Ground-state bootstrap of a double well coupled to a harmonic mode

On the whole of ℝ², with ħ = 1, H = ½(p_x² + p_y²) + V and
  V = 0.5(x² − 1)² − 0.1x + 2(y − x)².
Bound the ground energy E₀ on both sides.

Bounds, including derived ones, are rounded outwards (lower ones down, upper ones up). Widths, growth factors and percentages come from the printed numbers, and keep two significant digits.

Expanded, V = 0.5x⁴ + x² − 4xy + 2y² − 0.1x + 0.5. The partial derivatives of V are
  V_x = 2x³ + 2x − 4y − 0.1
  V_y = −4x + 4y
Stationarity, ⟨[H, O]⟩ = 0, gives
  O = xp_x: ⟨p_x²⟩ = 2⟨x⁴⟩ + 2⟨x²⟩ − 4⟨xy⟩ − 0.1⟨x⟩
  O = yp_y: ⟨p_y²⟩ = −4⟨xy⟩ + 4⟨y²⟩
  O = p_x: 2⟨x³⟩ + 2⟨x⟩ − 4⟨y⟩ − 0.1 = 0
  O = p_y: −4⟨x⟩ + 4⟨y⟩ = 0
So E₀ = ⟨ε⟩, with ε = 1.5x⁴ + 2x² − 8xy + 4y² − 0.15x + 0.5.

Every state has ⟨O†O⟩ ≥ 0, and the ground state also has ⟨O†[H, O]⟩ ≥ 0, as O cannot lower its energy. For O = ∂_x + W, with a polynomial W, these are ⟨P⟩ ≥ 0 and ⟨N⟩ ≥ 0, where
  P = xV_x + W² − W_x, N = ½V_xx − 2WV_x + 0.5|∇W|², and likewise in the other variables.

From below:
  O = ∂_x − 0.1 + 1.6x − 1.3y + 0.1x²: P₁ = 2.01x⁴ + 0.32x³ − 0.26x²y + 4.54x² − 8.16xy + 1.69y² − 0.62x + 0.26y − 1.59
  O = ∂_y − 0.1 − 1.3x + 1.5y + 0.1x²: P₂ = 0.01x⁴ − 0.26x³ + 0.3x²y + 1.67x² − 7.9xy + 6.25y² + 0.26x − 0.3y − 1.49
  ε − 0.5P₁ − 0.5P₂ = 0.49x⁴ − 0.03x³ − 0.02x²y − 1.105x² + 0.03xy + 0.03y² + 0.03x + 0.02y + 2.04
This equals 1.39 + vᵀGv, where the positive pivots of G's Gaussian elimination show that it is a sum of squares:
  v = (y, x², x, 1), G = [0.03, −0.01, 0.015, 0.01; −0.01, 0.49, −0.015, −0.56; 0.015, −0.015, 0.015, 0.015; 0.01, −0.56, 0.015, 0.65], pivots ≈ 0.030, 0.49, 0.0073, 0.0096
Hence E₀ ≥ 1.39.

Give weight 1 to x and weight 2 to y and each momentum. Both conditions, for all O up to a total weight, and stationarity, for products of two such O, form a semidefinite program in the moments. Its least and greatest ⟨H⟩ bound E₀, and its duals are checked exactly. The width between the bounds is relative to the zero-point energy, E₀ − min V ≈ 1.98.

constraints | free moments | lower | upper | width | seconds
⟨V⟩ with position moments only | 8 | −0.1013 | none | — | 0.01
weight 2, without ⟨O†[H, O]⟩ ≥ 0 | 6 | 1.47 | none | — | 0.01
weight 2 (6 operators) | 7 | 1.47 | 2.06 | 0.30 | 0.03
weight 3 (10 operators) | 15 | 1.850 | 2.00 | 0.076 | 0.05
weight 4 (20 operators) | 24 | 1.87520 | 1.8792 | 0.0020 | 0.1
weight 5 (30 operators) | 42 | 1.8754615 | 1.875507 | 2.3×10⁻⁵ | 0.5
weight 6 (50 operators) | 55 | 1.87546848 | 1.87546851 | 1.5×10⁻⁸ | 2

Trial states give E₀ ≤ 2.23 (Hartree product) and E₀ ≤ 1.87546850 (44 oscillator states a variable). The bootstrap's upper bound passes the first at weight 2.

With constraints left out at weight 4, each bound's distance from the opposite end of the best interval, [1.87546848, 1.87546850], grows by the factor in brackets:

restriction | lower | upper
momenta appear in no product | 1.836 (×150) | 2.05 (×47)
no product of two momenta | 1.8730 (×9.2) | 1.910 (×9.3)
no O above weight 2 mixes variables | 1.8720 (×13) | 1.921 (×12)
⟨O†[H, O]⟩ ≥ 0 only to weight 3, stationarity kept | 1.852 (×87) | 2.00 (×33)
no O of weight 4 acts on x | 1.853 (×84) | 1.98 (×28)

The same constraints bound other means. The further columns are uncertified.

mean of | certified at weight 4 | a loose optimum at weight 2, without ⟨O†[H, O]⟩ ≥ 0 | Hartree product state
x | [0.195, 0.207] | 0.023 | 0.68
y | [0.195, 0.207] | 0.023 | 0.68
x² | [0.5787, 0.5856] | 1.06 | 0.68
y² | [0.6382, 0.6459] | 1.09 | 0.72
xy | [0.4347, 0.4421] | 0.90 | 0.47
x⁴ | [0.782, 0.794] | 1.13 | 0.89
p_x² | [0.9635, 0.9699] | 0.78 | 1.21

The covariance of x and y is in [0.391, 0.405], so they are correlated. The variance of x is at least 0.535, so the dipole sum rule makes its polarizability at least 4 × 0.535² ≥ 1.144. A Gaussian with variances 0.2 and 0.25, centred at (0.68, 0.68), gives E₀ ≤ 2.239, above the best upper bound by 18% of the zero-point energy.